Is the ground state in a magnetic field rotationally symmetric?

A particle in the plane has H = −∇² − BL + B²r²/4 + v, with L its angular momentum, B = 6 and v = r/2 + 16/r. Let E(m) be its lowest energy with L = m. Without a field the ground state has m = 0. Prove or refute that it still has.

Bounds are rounded outwards (lower ones down, upper ones up). Differences and percentages come from the rounded numbers as printed.

For ψ = rᵐe^(imθ)f(r) with m ≥ 0, f is a radial function in 2m + 2 dimensions with V = v + B²r²/4 − mB, and E(−m) = E(m) + 2mB.

For m = 5, V = 9r² + r/2 − 30 + 16/r. The state f = e^(−a²r²/2) has ⟨rⁿ⁺²⟩/⟨rⁿ⟩ = (n + 12)/(2a²) and ⟨r⟩ = 693√π/(512a), and kinetic energy 6a². So ⟨H⟩ = 6a² + 54/a² + 693√π/(1024a) − 30 + 63√π·a/16, which has a minimum near a = 1.61, and a = 5/3 gives E(5) ≤ 50/3 + 486/25 + 2079√π/5120 − 30 + 105√π/16 < 18.46.

For m = 0, V = 9r² + r/2 + 16/r. For real W(r), integrating ‖ψ′ + Wψ‖² by parts gives H = A†A + U, with A = d/dr + W and U = V + div W − W², where div W = W′ + W/r (it is enough to treat ψ that vanish near r = 0). As A†A ≥ 0, E(0) ≥ inf U, and a number lies under U if the difference can be written with no negative term. With W = ar, U = (9 − a²)r² + r/2 + 2a + 16/r, and inf U is largest near a = 1.02. For W = r,
  div W = 2 and W² = r²
  U = 8r² + r/2 + 2 + 16/r
  r(U − 26) = 8r³ + r²/2 − 24r + 16 = (r − 1)²(8r + 16) + r²/2 ≥ 0
so E(0) ≥ 26.

So the claim is false. Uncertified, the levels for m = 0 to 5 are 30.611, 25.798, 22.780, 20.784, 19.374 and 18.323. The proved E(0) − E(5) ≥ 26 − 18.46 = 7.54 is 61% of the numerical difference.